O(3) quantum rotors on the Shastry–Sutherland lattice

Each site of the infinite Shastry–Sutherland lattice (a square lattice with orthogonal diagonals in every second square) has a unit vector n with 3 components, whose squared angular momentum L² has levels l(l + 1). A site has 4 square bonds and 1 diagonal bond.
H = ½ Σ L_i² − Σ_square n_i·n_j − ½ Σ_diagonal n_i·n_j.
Bound the ground-state energy per site, e.

Bounds are rounded outwards (lower ones down, upper ones up). Gaps come from the printed bounds.

Write the coupling as −(9/4)n·γn, where the matrix γ has 2/9 on square bonds and 1/9 on diagonal bonds. Then −1 ≤ γ ≤ 1, and dropping L² gives e ≥ −9/4. Next give each bond the share |γ_ij| of its ends' kinetic energy. Its ground state is rotation invariant, and there it is |γ_ij| times the pendulum L² − (9/2) cos θ, with cos θ = n_i·n_j, which is tridiagonal on the zonal harmonics C_l, since cos θ C_l = ((l + 1)C_(l+1) + l C_(l−1))/(2l + 1). Its off-diagonal entries are negative, so putting any positive numbers in place of the C_l bounds it by the least ratio of a row's value to its C_l. Successive ratios C_l/C_(l−1) = 0.452, 0.238, 0.169, 1, 1, … give at least −2.034. The shares add up to ½ per site, so e ≥ −1.017.

Completing a square gives L_i² ≥ div F_i − F_i² for any tangent field F_i. For a matrix B = b(γ), let F_i be the part of (Bn)_i tangent to the sphere, and s = n_i·(Bn)_i. Then L_i² ≥ 2(B_ii − s) + s² − (Bn)_i², and s² − 2s ≥ −1. What is left of H is a quadratic form in unit vectors, which its extreme eigenvalue bounds, so
e ≥ tr b − 1/2 − ½ max(b² + (9/2)γ),
with the trace taken per site and the maximum over −1 ≤ γ ≤ 1. Closed walks, with steps u = 2/9 and v = 1/9, give tr γ² = 4u² + v² = 17/81, tr γ³ = 6u²v = 8/243, tr γ⁴ = 36u⁴ + 16u²v² + v⁴ = 641/6561, tr γ⁵ = 120u⁴v + 20u²v³ ≈ 0.0339 and tr γ⁶ = 400u⁶ + 360u⁴v² + 36u²v⁴ + v⁶ ≈ 0.0593, while tr γ = 0.
b = 1.83 − 1.23γ has tr b = 1.83 and b² + (9/2)γ = 3.3489 − 0.0018γ + 1.5129γ² ≤ 4.864, so e ≥ −1.102.
b = 2.12 − 1.22γ − 0.64γ² has tr b ≈ 1.98568 and b² + (9/2)γ = 4.4944 − 0.6728γ − 1.2252γ² + 1.5616γ³ + 0.4096γ⁴ ≤ 4.569, so e ≥ −0.799.
b = 2.13 − 1.08γ − 0.53γ² − 0.32γ³ has tr b ≈ 2.00823 and b² + (9/2)γ = 4.5369 − 0.1008γ − 1.0914γ² − 0.2184γ³ + 0.9721γ⁴ + 0.3392γ⁵ + 0.1024γ⁶ ≤ 4.54, so e ≥ −0.762.
The spherical model's b = √(4.5 − (9/2)γ) has tr b ≥ 2.0417 by Gauss quadrature, so e ≥ −0.709, which is the spin-wave energy less 1/2.

From above, independent rotors with |ψ|² = exp(κ cos θ) have ⟨cos θ⟩ = m(κ) = coth κ − 1/κ and energy ¼κm − (9/4)m². At κ = 3.5, m = 0.7161 and e ≤ −0.527. If |ψ|² is the distribution of the directions of correlated Gaussian vectors, the bound is only −0.369.

The table collects the lower bounds, by the degree of b. Gaps to −0.527 are relative to the best trial state's |e|, 0.527.
method | e ≥ | gap | seconds
single bonds | −1.017 | 93% | –
degree 1 | −1.102 | 109% | 0.007
degree 2 | −0.799 | 52% | 0.01
degree 3 | −0.762 | 45% | 0.01
degree 5 | −0.726 | 38% | 0.02
degree 8 | −0.714 | 35% | 0.09
square root | −0.709 | 35% | 0.1
So −0.709 ≤ e ≤ −0.527. Second-order perturbation theory gives −(2 × 1 + 1/2 × 1/4)/6 ≈ −0.354, above a trial state. Spin waves give −9/4 + 2.042 ≈ −0.21, above a trial state.

With N components, the coupling scaled as N(N − 1), and the better lower bound's gap relative to the size of the upper bound:
N | factor | e ≥ (bonds) | e ≥ (square root) | e ≤ | state | gap
2 | 1/3 | −0.355 | −0.286 | −0.199 | product | 44%
5 | 10/3 | −3.27 | −2.05 | −1.57 | product | 31%
9 | 12 | −11.48 | −6.71 | −5.44 | Gaussian | 23%
16 | 40 | −37.78 | −21.28 | −18.94 | Gaussian | 12%
32 | 496/3 | −154.89 | −85.21 | −80.40 | Gaussian | 6.0%